TM gap above band 3 of a hexagonal photonic crystal of round rods, with plane group p31m

Light in the plane of an infinite crystal obeys −∇²E = (2πν)² εE, for the field perpendicular to the plane, where ν is 1 over the vacuum wavelength. The cell is spanned by two unit vectors 120° apart. With centres in fractional coordinates, ε = 12 in discs of radius 0.09 centred at (0, 2/3), (1/3, 1/3) and (2/3, 0); ε = 12 in discs of radius 0.06 centred at (0, 1/4), (1/4, 0) and (3/4, 3/4); and ε = 1 elsewhere. Bound max ν₃(k) and min ν₄(k) over the Brillouin zone.

Bounds, including that on |k|, are rounded outwards (lower ones down, upper ones up). So are the percentages that bound gap/midgap, which come from the printed bounds on ν.

Wave vectors are listed in the reciprocal basis, so exp(2πi G·r) is periodic for integers G = (h, j), and |G|² = (4/3)[h² + hj + j²]. The discs fill f = 3×π×0.09²/(√3/2) ≈ 0.08815 and 3×π×0.06²/(√3/2) ≈ 0.03918 of the cell. So ε has mean 2.401 and Fourier coefficients 11 × Σ f F S, where F = 2J₁(x)/x at x = 2π|G| × radius, and S is the mean of exp(−2πi G·r) over the centres. These are the first few, with each entry calculated from unrounded values:

G | G² | x | F | S | coefficient
(1, 0) | 4/3 | 0.65, 0.44 | 0.948, 0.976 | 0, 0.333 | 0.140
(1, 1) | 4 | 1.13, 0.75 | 0.848, 0.931 | −0.5 + 0.866i, −0.333 − 0.667i | −0.545 + 0.445i
(2, 0) | 16/3 | 1.31, 0.87 | 0.801, 0.908 | 0, −0.333 | −0.130
(2, 1) | 28/3 | 1.73, 1.15 | 0.671, 0.843 | 0, −0.333 − 0.667i | −0.121 − 0.242i
(3, 0) | 12 | 1.96, 1.31 | 0.591, 0.801 | 1, 0.333 | 0.688
(2, 2) | 16 | 2.26, 1.51 | 0.483, 0.741 | −0.5 − 0.866i, −0.333 | −0.341 − 0.406i
(3, 1) | 52/3 | 2.35, 1.57 | 0.450, 0.722 | 0, 0.333 | 0.104

Write [g] for a function's matrix in the kept plane waves. Ritz's method, with [ε], gives upper bounds. By Cauchy–Schwarz, multiplication by a positive g is at least the operator that is [1/g]⁻¹ on those waves and 0 on the rest. Apply that to g = c − ε, with a constant c > 12. The omitted waves then decouple and see ε = c. So replacing [ε] by c − [1/g]⁻¹ gives lower bounds, so long as each omitted wave has |k + G|² ≥ cν².

Symmetry and time reversal leave 1/12 of the zone, a triangle with corners Γ = (0, 0), M = (1/2, 0) and K = (1/3, 1/3). There |k| ≤ 0.667, so c = (least omitted |G| − 0.667)²/0.78², rounded down, serves up to ν = 0.78. Where a coarse search puts the edges:

waves | next G² | c | ν₃ at Γ | ν₄ at M | time
13 | 16/3 | 4.43 | ≤ 0.595, no lower bound | ≤ 0.746, no lower bound | 4 ms
43 | 52/3 | 20 | [0.499, 0.553] | [0.606, 0.698] | 12 ms
121 | 48 | 64.4 | [0.5390, 0.5442] | [0.6715, 0.6808] | 64 ms
349 | 388/3 | 188 | [0.54275, 0.54369] | [0.6770, 0.6788] | 0.9 s

With 349 waves, the symmetry points and corners have:

k | vacuum ν² | ν₃ | ν₄
Γ | 0, 4/3 (×6) | [0.542, 0.544] | [0.699, 0.702]
M | 1/3 (×2), 1 (×2) | [0.512, 0.514] | [0.677, 0.679]
K | 4/9 (×3), 16/9 (×3) | [0.411, 0.413] | [0.724, 0.726]

The quadratic form is convex in k. So on a triangle, the top Ritz value in the centre's three lowest states is greatest at a corner, and bounds ν₃ from above. Five triangles give ν₃ ≤ 0.5510:

corners | its ν there
Γ, (1/8, 0), (1/12, 1/12) | 0.5510, 0.5388, 0.5366
(1/12, 1/12), (1/4, 0), (1/6, 1/6) | 0.5396, 0.5334, 0.5088
(1/8, 0), (1/4, 0), (1/12, 1/12) | 0.5389, 0.5283, 0.5367
(1/6, 1/6), M, K | 0.5159, 0.5425, 0.4289
(1/4, 0), M, (1/6, 1/6) | 0.5313, 0.5193, 0.5136

For ν₄, take the lower-bound form, replace it by its tangent in k at the centre, and add a large penalty, of rank three, on its own three lowest states there. The least eigenvalue is then at most ν₄², and concave in k, so it's least at a corner. Five triangles give ν₄ ≥ 0.6642:

corners | its ν there
Γ, (1/4, 0), (1/6, 1/6) | 0.6808, 0.6837, 0.6893
(1/6, 1/6), (1/3, 1/12), K | 0.6948, 0.6777, 0.7153
(1/4, 0), M, (1/6, 1/6) | 0.6832, 0.6642, 0.6915
(1/3, 1/12), (5/12, 1/6), K | 0.6753, 0.6956, 0.7189
(1/3, 1/12), M, (5/12, 1/6) | 0.6833, 0.6690, 0.6905

Now bisect the worst cell repeatedly, each half keeping its parent's bound if that is better.

triangles | max ν₃ ≤ | min ν₄ ≥ | gap/midgap ≥ | time
1 + 1 | 0.6338 | 0.6353 | 0.2% | 0.4 s
5 + 5 | 0.5510 | 0.6642 | 18.6% | 2.3 s
20 + 20 | 0.5437 | 0.6767 | 21.7% | 9.5 s
20 + 80 | 0.5437 | 0.6770 | 21.8% | 32 s

So 0.5437 < ν < 0.6770 has no TM mode. Conversely ν₃ ≥ 0.54275 at Γ and ν₄ ≤ 0.6788 at M, which encloses both edges and limits the ratio to 22.3%. Before rounding, the cutoff's uncertainty in those two levels makes up nearly all of the enclosures' combined width. Those two Ritz states hold 89% and 72% of their electric energy where ε = 12.

TE modes fill this gap: band 2 runs from below 0.522 at M to above 0.779 at Γ.

With 151 waves and other sizes:

radius | max ν₃ | min ν₄
0.075, 0.045 | [0.599, 0.608] | [0.766, 0.783]
0.085, 0.055 | [0.556, 0.564] | [0.699, 0.712]
0.095, 0.065 | [0.520, 0.527] | [0.642, 0.652]
0.105, 0.075 | [0.489, 0.496] | [0.593, 0.601]

Raising ε anywhere lowers every frequency, so 0.564 < ν < 0.642 stays free of TM modes even if each radius errs independently by up to 0.005.